Self-gravitating matter in 3D: 9 spin-polarized fermions

In the 3D continuum, with ħ = G = m = 1, 9 spin-polarized fermions have H = Σ pᵢ²/2 − Σ 1/rᵢⱼ, with 36 pairs. Bound the lowest energy E at zero total momentum.

Final and intermediate bounds are rounded outwards (lower ones down, upper ones up). Gaps come from the printed bounds.

1. Pairs. Since Σ pᵢ² = Σ (pᵢ − pⱼ)²/9, H is 2/9 of a sum over pairs of −∇² − 9/(2r), whose lowest even and odd levels are −81/16 and −81/64. Ignoring the Pauli principle, E ≥ −8·(81/16) = −40.5.
But all pairs are odd in space, and E ≥ −(2/9)(36·(81/64)) = −81/8 ≥ −10.13.

2. Each particle as a nucleus. Following Lévy-Leblond, H = Σᵢ Σⱼ (pⱼ²/16 − 1/(2rᵢⱼ)) over j ≠ i. For each i the other 8 are independent fermions with levels −1/n², where n = 1, 2, 3, … has 1, 4, 9, … orbitals.
For nine choices of i they fill the shells as 1, 4, 3, and Σ 1/n² = 1 + 4/4 + 3/9 = 7/3.
So E ≥ −(9·(7/3)) = −21.

3. A determinant. Fill the unit oscillator's orbitals, labelled by Cartesian quanta: (0,0,0) (1,0,0) (0,1,0) (0,0,1) (2,0,0) (1,1,0) (1,0,1) (0,2,0) (0,0,2) for all spins parallel. The pair distribution follows from the form factors ⟨a|e^(ik·r)|b⟩, quoted without e^(−x/2), where x = k²/2. Each mode contributes the Laguerre polynomial Lₙ(y) on the diagonal, and the squared modulus (m!/n!)y^(n−m)[Lₘ^(n−m)(y)]² between m < n quanta, with y half the square of that component of k.
Averaged over directions, the square of the diagonal form factors' sum is 81 − 78x + 80x²/3 − 397x³/105 + 27x⁴/140.
Exchange removes the sum of all squared moduli, 9 + 59x²/15 − 5x³/7 + 27x⁴/140.
Halving the rest, Σ⟨e^(ik·rᵢⱼ)⟩ = (36 − 39x + 341x²/30 − 23x³/15)e^(−x). By Fourier transformation, xʲe^(−x) adds to ⟨rˢ⟩ the Gaussian's value times (−s/2)(1 − s/2)…(j − 1 − s/2).
In Σ⟨1/rᵢⱼ⟩ the powers of x count as 1, 1/2, 3/4, 15/8 times √(2/π), which gives (36 − 39/2 + 8.525 − 23/8)·√(2/π) ≥ 17.673.
No particle can lose a quantum, so the centre of mass is in its ground state, and the relative motion has the oscillator energy 13 + 12 = 25, half of it kinetic.
The best dilation gives E ≤ −17.673²/50 ≤ −6.24. Jensen's inequality with Σ⟨rᵢⱼ²⟩ = 225 would have given only −36³/(225·50) ≤ −4.14.

Result: −10.13 ≤ E ≤ −6.24. Relative to the trial state's total binding, 6.24, the gaps are 549% (pairs), 62.3% (even and odd pairs) and 237% (Lévy-Leblond). As bosons in one Gaussian, the 9 would reach −(36·√(2/π))²/24 ≤ −34.37, so the Pauli principle costs at least 24.24.

Second case. With ħ = G = m = 1, 9 fermions (8 up, 1 down) have H = Σ pᵢ²/2 − Σ 1/rᵢⱼ, with 36 pairs.

1. Pairs. Since Σ pᵢ² = Σ (pᵢ − pⱼ)²/9, H is 2/9 of a sum over pairs of −∇² − 9/(2r), whose lowest even and odd levels are −81/16 and −81/64. Ignoring the Pauli principle, E ≥ −8·(81/16) = −40.5.
The swaps of internal states sum to at least the total content (column − row) of the Young diagram with rows 8, 1, which is 28 − 1 = 27. So on average at least 63/2 pairs are odd in space, and E ≥ −(2/9)((9/2)(81/16) + (63/2)(81/64)) = −891/64 ≥ −13.93.

2. Each particle as a nucleus. Following Lévy-Leblond, H = Σᵢ Σⱼ (pⱼ²/16 − 1/(2rᵢⱼ)) over j ≠ i. For each i the other 8 are independent fermions with levels −1/n², where n = 1, 2, 3, … has 1, 4, 9, … orbitals.
For eight choices of i they fill the shells as 2, 4, 2, and Σ 1/n² = 2 + 4/4 + 2/9 = 29/9.
For one choice of i they fill the shells as 1, 4, 3, and Σ 1/n² = 1 + 4/4 + 3/9 = 7/3.
So E ≥ −(8·(29/9) + 7/3) = −253/9 ≥ −28.12.

3. A determinant. Fill the unit oscillator's orbitals, labelled by Cartesian quanta: (0,0,0) (1,0,0) (0,1,0) (0,0,1) (2,0,0) (1,1,0) (0,2,0) (0,0,2) for spin up; (0,0,0) for spin down.
Averaged over directions, the square of the diagonal form factors' sum is 81 − 66x + 302x²/15 − 19x³/7 + 179x⁴/1260.
Exchange removes the sum of all squared moduli, 8 + 3x² − 7x³/15 + 179x⁴/1260 (spin up) and 1 (spin down).
Halving the rest, Σ⟨e^(ik·rᵢⱼ)⟩ = (36 − 33x + 257x²/30 − 118x³/105)e^(−x).
In Σ⟨1/rᵢⱼ⟩ the powers of x count as 1, 1/2, 3/4, 15/8 times √(2/π), which gives (36 − 33/2 + 6.425 − 59/28)·√(2/π) ≥ 19.003.
No particle can lose a quantum, so the centre of mass is in its ground state, and the relative motion has the oscillator energy 11 + 12 = 23, half of it kinetic.
The best dilation gives E ≤ −19.003²/46 ≤ −7.85. Jensen's inequality with Σ⟨rᵢⱼ²⟩ = 207 would have given only −36³/(207·46) ≤ −4.89.

Result: −13.93 ≤ E ≤ −7.85. Relative to the trial state's total binding, 7.85, the gaps are 416% (pairs), 77.5% (even and odd pairs) and 258% (Lévy-Leblond). As bosons in one Gaussian, the 9 would reach −(36·√(2/π))²/24 ≤ −34.37, so the Pauli principle costs at least 20.44.